Sums of squares for the gap of a 6-state chain with a matrix-product ground state

On an infinite chain with the states |0⟩, |1⟩, |2⟩, |3⟩, |4⟩, |5⟩, Ω has amplitudes ⋯A(s₁)A(s₂)⋯, where
A(0) = [[2,0,0], [0,2,0], [0,0,1]]
A(1) = [[0,0,0], [1,0,0], [0,1,0]]
A(2) = [[0,0,2], [0,0,0], [0,0,0]]
A(3) = [[1,0,0], [0,1,0], [0,0,−2]]
A(4) = [[0,1,0], [0,0,2], [0,0,0]]
A(5) = [[0,0,0], [0,0,0], [2,0,0]]
In H = Σhᵢ, each h projects 2 adjacent sites on the kernel of their density matrix in Ω. Bound the bulk gap Δ.

All bounds are rounded outwards (lower ones down, upper ones up). The percentage width comes from the printed bounds, as does the factor after “at least”, which is rounded down.

The entries of A(s₁)A(s₂) give the 2-site states that occur in Ω:
(1,1): 4|00⟩ + 2|03⟩ + 4|25⟩ + 2|30⟩ + |33⟩ + |41⟩
(1,2): 2|04⟩ + 2|21⟩ + |34⟩ + 2|40⟩ + |43⟩
(1,3): 4|02⟩ + 2|20⟩ − 4|23⟩ + 2|32⟩ + 2|44⟩
(2,1): 2|01⟩ + 2|10⟩ + |13⟩ + |31⟩ + 4|45⟩
(2,2): 4|00⟩ + 2|03⟩ + |14⟩ + 2|30⟩ + |33⟩ + 2|41⟩
(2,3): 4|04⟩ + 2|12⟩ + 2|34⟩ + 2|40⟩ − 4|43⟩
(3,1): 2|05⟩ + |11⟩ − 4|35⟩ + 4|50⟩ + 2|53⟩
(3,2): |01⟩ + 2|10⟩ + |13⟩ − 2|31⟩ + 2|54⟩
(3,3): |00⟩ − 2|03⟩ + 2|14⟩ − 2|30⟩ + 4|33⟩ + 4|52⟩
They span 9 of 36 dimensions. Products of length 2 span all 3×3 matrices and 3 sites have exactly 9 zero-energy states. So on any longer stretch those differ only by their end indices, and Ω is the infinite chain's only one. The range of h, split into the parts P that it does not mix, is the orthogonal complement, spanned by these vectors:
P₁: |15⟩; |22⟩; |24⟩; |42⟩; |51⟩; |55⟩
P₂: |03⟩ − |30⟩; |03⟩ + |14⟩ − |33⟩ − |41⟩ + |52⟩; 2|00⟩ − 2|03⟩ − |30⟩ − 2|33⟩; 2|00⟩ − |03⟩ − 2|14⟩ − |25⟩ − 2|41⟩; 2|14⟩ + 2|33⟩ − 2|41⟩ − 3|52⟩
P₃: |01⟩ + |13⟩ + |31⟩ − |45⟩; |01⟩ − |13⟩ − |31⟩ − |54⟩; |10⟩ − 2|13⟩; 2|01⟩ − 2|10⟩ + |54⟩
P₄: |02⟩ + |23⟩; |20⟩ − |32⟩; |20⟩ − |44⟩; |02⟩ − |32⟩ − |44⟩
P₅: |04⟩ − |12⟩ − |40⟩; |12⟩ + |21⟩ − |40⟩; |12⟩ − |21⟩ + |34⟩ + |43⟩; |04⟩ − 2|34⟩
P₆: |05⟩ − |53⟩; |35⟩ + |50⟩; |05⟩ + |35⟩ + |53⟩; |05⟩ − 2|11⟩

The transfer map E(X) = ΣA(s)XA(s)ᵀ is [[5,1,4], [1,5,4], [4,1,5]] on X₁₁,X₂₂,X₃₃, [[5,2], [1,0]] on X₁₂,X₂₃ (likewise transposed) and 0 on X₁₃ (likewise transposed). From x²(x − 1)(x − 4)(x − 10)(x² − 5x − 2)² = 0 its top eigenvalue is λ = 10, with left eigenvector L = diag(7, 3, 8) and right R = diag(1, 1, 1). The next in modulus is 5.37, so the correlation length is 1.61.

One site has density matrix [[48,0,0,4,0,0], [0,11,0,0,0,0], [0,0,28,0,0,0], [4,0,0,42,0,0], [0,0,0,0,19,0], [0,0,0,0,0,32]]/180. A single mode Σₓe^(ikx)(Oₓ − ⟨O⟩)Ω is orthogonal to Ω, so Δ is at most its energy f/S, where f and S are the Fourier sums over all x of ⟨O₀†HOₓ⟩ and of the connected Cₓ = ⟨O₀†Oₓ⟩. The 9 best distinct bounds from the |s⟩⟨t|, with k the best multiple of π/2 or π/3 for each O:
O | ⟨O⟩ | C₀, C₁, C₂ | f | k | S | Δ ≤
|0⟩⟨1| | 0 | 11/180, 7/450, 1/180 | 0.07494 + 0.01613 cos k | 0 | 7/60 | 0.781
|0⟩⟨4| | 0 | 19/180, 13/450, 11/900 | 0.1281 + 0.02054 cos k | 0 | 13/60 | 0.687
|1⟩⟨5| | 0 | 8/45, 0, 4/1125 | 0.2459 − (56/1017) cos k | 0 | 26/135 | 0.991
|2⟩⟨2| | 7/45 | 266/2025, −49/2025, 7/10125 | 0.15244 − (7/99) cos k | 0 | 0.089108 | 0.918
|2⟩⟨4| | 0 | 19/180, 0, 7/2250 | 0.1357 − 0.02979 cos k | 0 | 16/135 | 0.894
|4⟩⟨0| | 0 | 4/15, 13/450, 11/900 | 0.3642 + 0.006172 cos k | 0 | 17/45 | 0.981
|4⟩⟨2| | 0 | 7/45, 0, 7/2250 | 0.1571 − (7/129) cos k | 0 | 91/540 | 0.611
|5⟩⟨1| | 0 | 11/180, 0, 4/1125 | 0.0670 − 0.0209 cos k | 0 | 41/540 | 0.608
|5⟩⟨5| | 8/45 | 296/2025, −64/2025, −32/10125 | 0.164 − (32/369) cos k | 0 | 0.0759 | 1.02
Optimizing a plane wave of one tensor B that replaces the A's on 1, 2 sites (45, 270 parameters, 0.1 s) gives Δ ≤ 0.130, 0.123 at k = 0.

Lower bounds. Let εₘ be the least nonzero level of m consecutive terms with open ends. Terms more than 1 apart commute, so their products are ≥ 0, and ‖h‖ ≤ 1. Squaring the block and adding its translates, as Knabe did, then gives Δ ≥ (mεₘ − 1)/(m − 1), which no length below makes positive. More flexibly, a semidefinite program makes Σᵢⱼhᵢhⱼ/(m − |i − j|) − γΣhᵢ/m + Y⊗1 − 1⊗Y ≥ 0 on the block, where Y acts on the excited states of m − 1 terms, within each class of strings that they connect. Over all translates Y cancels and only distant products are missing, so H² ≥ γH and Δ ≥ γ.
m | largest matrix | εₘ ≥ | unknowns in Y | γ | seconds
2 | 38 | 0.3716 | 61 | fails (≈ −0.11) | 0.1
3 | 196 | 0.2545 | 2678 | 0.0862 | 10

What mattered at m = 3. Each version of that inequality is limited by a worst block state (uncertified), whose products at distance 0, 1, … add up to about the best γ, in units of its energy. With Y = 0 it has 24, 51, 25% of its energy on successive terms, whereas Y forces equal shares.
version | % of its energy in the leading parts of h | products by distance | γ
Y = 0 | P₆: 50, P₃: 24, P₂: 13, P₁: 8, the rest: 5 | 1.000, −1.123, 0.022 | none
no products beyond distance 1 | P₃: 33, P₂: 19, P₆: 19, P₅: 17, the rest: 12 | 1.0000, −0.9958 | 0.00419
full | P₃: 34, P₆: 26, P₂: 15, P₅: 14, the rest: 11 | 1.0000, −0.9409, 0.0272 | 0.0862
The best trial state puts 10, 14, 37, 1, 14, 24% of its energy in P₁, P₂, P₃, P₄, P₅, P₆.

So 0.0862 ≤ Δ ≤ 0.123, a width of 30% of the upper bound. The level ε₃ exceeds Δ by a factor of at least 2.0. A ring of 5 sites has gap 0.138 (uncertified), but these bounds are for the infinite chain.